A two-dimensional donor in a 135° sector: hypervirial bounds

In effective atomic units, H = −½∇² − 1/r acts in the 2D continuum region r < 6, 0 < φ < 3π/4, with ψ = 0 at r = 6 and ψ = 0 on the flat part of the boundary. The wave function is regular at r = 0. Use moments of the density to locate E, the lowest level with the angular factor sin(4φ/3), and its force on the wall at r = R = 6, meaning −∂E/∂R at fixed potential. Levels are counted within that sector.

Bounds, including intermediate ones, are rounded outwards (lower ones down, upper ones up), and the e at which the search starts is rounded down. Gaps come from the printed numbers.

With r = 6x and e = 72E, u = √r × (radial function) obeys −u″ + Qu = eu, where Q = (55/36)/x² − 12/x. Let ∫u² dx = 1 and w = u′(1)². For g(0) = 0, the commutator with g∂ + ∂g gives ⟨Dg⟩ = g(1)w, where Dg = ½g‴ + 2(e − Q)g′ − Q′g. So
  g = x: w = 2e + 12⟨1/x⟩
  g = x²: w = 4e⟨x⟩ − (55/18)⟨1/x⟩ + 36
  g = x³: w = 6e⟨x²⟩ − 28/9 + 60⟨x⟩
  g = x⁴: w = 8e⟨x³⟩ + (17/6)⟨x⟩ + 84⟨x²⟩
  g = x⁵: w = 10e⟨x⁴⟩ + (160/9)⟨x²⟩ + 108⟨x³⟩
  g = x⁶: w = 12e⟨x⁵⟩ + (805/18)⟨x³⟩ + 132⟨x⁴⟩
  g = x⁷: w = 14e⟨x⁶⟩ + (260/3)⟨x⁴⟩ + 156⟨x⁵⟩
  g = x⁸: w = 16e⟨x⁷⟩ + (2639/18)⟨x⁵⟩ + 180⟨x⁶⟩
If Dg > 0 inside and g(1) ≤ 0, the two sides have opposite signs, so no level has that e. Dg is linear in e, so checking two energies excludes all between. The windows below are placed knowing the levels, from local-energy bounds.

Removing the wall at r = 6 lowers every level, to the Coulomb level n = 4/3 + 1/2 = 11/6, so E ≥ −1²/(2·(11/6)²) ≥ −0.1488. The search therefore starts at e = −11.

g = 2x + 7x² − 100x³ + 266x⁴ − 313x⁵ + 177x⁶ − 39x⁷ has g(1) = 0 and
  x·Dg = e(4x + 28x² − 600x³ + 2128x⁴ − 3130x⁵ + 2124x⁶ − 546x⁷) + 47/18 + (5068/9)x − (15739/3)x² + (151016/9)x³ − (155329/6)x⁴ + 19984x⁵ − 6084x⁶.
At e = −11 that is 47/18 + (4672/9)x − (16663/3)x² + (210416/9)x³ − (295777/6)x⁴ + 54414x⁵ − 29448x⁶ + 6006x⁷, which stays above 1.1 on 0 < x < 1, coming closest near x = 0.62.
At e = −10 that is 47/18 + (4708/9)x − (16579/3)x² + (205016/9)x³ − (283009/6)x⁴ + 51284x⁵ − 27324x⁶ + 5460x⁷, which stays above 0.15 on 0 < x < 1, coming closest near x = 0.37.
This excludes −11 ≤ e ≤ −10.

g = 5x + 19x² − 442x³ + 1486x⁴ − 2267x⁵ + 1849x⁶ − 790x⁷ + 140x⁸ has g(1) = 0 and
  x·Dg = e(10x + 76x² − 2652x³ + 11888x⁴ − 22670x⁵ + 22188x⁶ − 11060x⁷ + 2240x⁸) + 35/18 + (18532/9)x − (66929/3)x² + (760696/9)x³ − (2918603/18)x⁴ + (526804/3)x⁵ − (924430/9)x⁶ + 25200x⁷.
At e = −10 that is 35/18 + (17632/9)x − (69209/3)x² + (999376/9)x³ − (5058443/18)x⁴ + (1206904/3)x⁵ − (2921350/9)x⁶ + 135800x⁷ − 22400x⁸, which stays above 0.12 on 0 < x < 1, coming closest near x = 0.64.
At e = −9.5 that is 35/18 + (17677/9)x − (69095/3)x² + (987442/9)x³ − (4951451/18)x⁴ + (1172899/3)x⁵ − (2821504/9)x⁶ + 130270x⁷ − 21280x⁸, which stays above 0.24 on 0 < x < 1, coming closest near x = 0.34.
This excludes −10 ≤ e ≤ −9.5.

g = x + 2x² − 257x³ + 1382x⁴ − 2924x⁵ + 3022x⁶ − 1534x⁷ + 308x⁸ has g(1) = 0 and
  x·Dg = e(2x + 8x² − 1542x³ + 11056x⁴ − 29240x⁵ + 36264x⁶ − 21476x⁷ + 4928x⁸) + 53/9 + (7844/9)x − (34513/3)x² + (576952/9)x³ − (1625773/9)x⁴ + (797872/3)x⁵ − (1747330/9)x⁶ + 55440x⁷.
At e = 1 that is 53/9 + (7862/9)x − (34489/3)x² + (563074/9)x³ − (1526269/9)x⁴ + (710152/3)x⁵ − (1420954/9)x⁶ + 33964x⁷ + 4928x⁸, which stays above 0.67 on 0 < x < 1, coming closest near x = 0.57.
At e = 8 that is 53/9 + (7988/9)x − (34321/3)x² + (465928/9)x³ − (829741/9)x⁴ + (96112/3)x⁵ + (863678/9)x⁶ − 116368x⁷ + 39424x⁸, which stays above 1.4 on 0 < x < 1, coming closest near x = 0.77.
This excludes 1 ≤ e ≤ 8.

Local-energy bounds show that the lowest level is the only one between e = −9.5 and 1, with the next Δ ≈ 32.8 higher. For each degree of g, linear programs extend chains of excluded windows inwards from those two values until the steps become small, each aimed part of the way to the known level and checked exactly. On what is left, any g with g(1) = 1 puts w between the extremes of Dg.
degree | new windows | e ≥ | e ≤ | gap/Δ | w ≥ | w ≤ | seconds
4 | 0 | −10 | 1 | 0.34 | 9 | 31 | 0.06
6 | 0 | −10 | 1 | 0.34 | 10 | 31 | 0.08
8 | 8 | −9.4 | −5.8 | 0.11 | 11.1 | 17.0 | 0.2
10 | 11 | −7.24 | −7.09 | 0.0046 | 14.54 | 14.78 | 0.4
12 | 13 | −7.1740 | −7.1646 | 2.9e-4 | 14.640 | 14.657 | 0.5
14 | 12 | −7.17042 | −7.16997 | 1.4e-5 | 14.64677 | 14.64753 | 0.6
The best of these give −0.0995892 ≤ E ≤ −0.0995829, and the force w/(2R³) = w/432 lies between 0.0339045 and 0.0339064.

The eigenfunction has e ≈ −7.170, ⟨1/x⟩ ≈ 2.4156, ⟨x⟩ ≈ 0.48715 and ⟨x²⟩ ≈ 0.26663 (uncertified), so the first relation reads w ≈ −14.340 + 28.987 ≈ 14.6.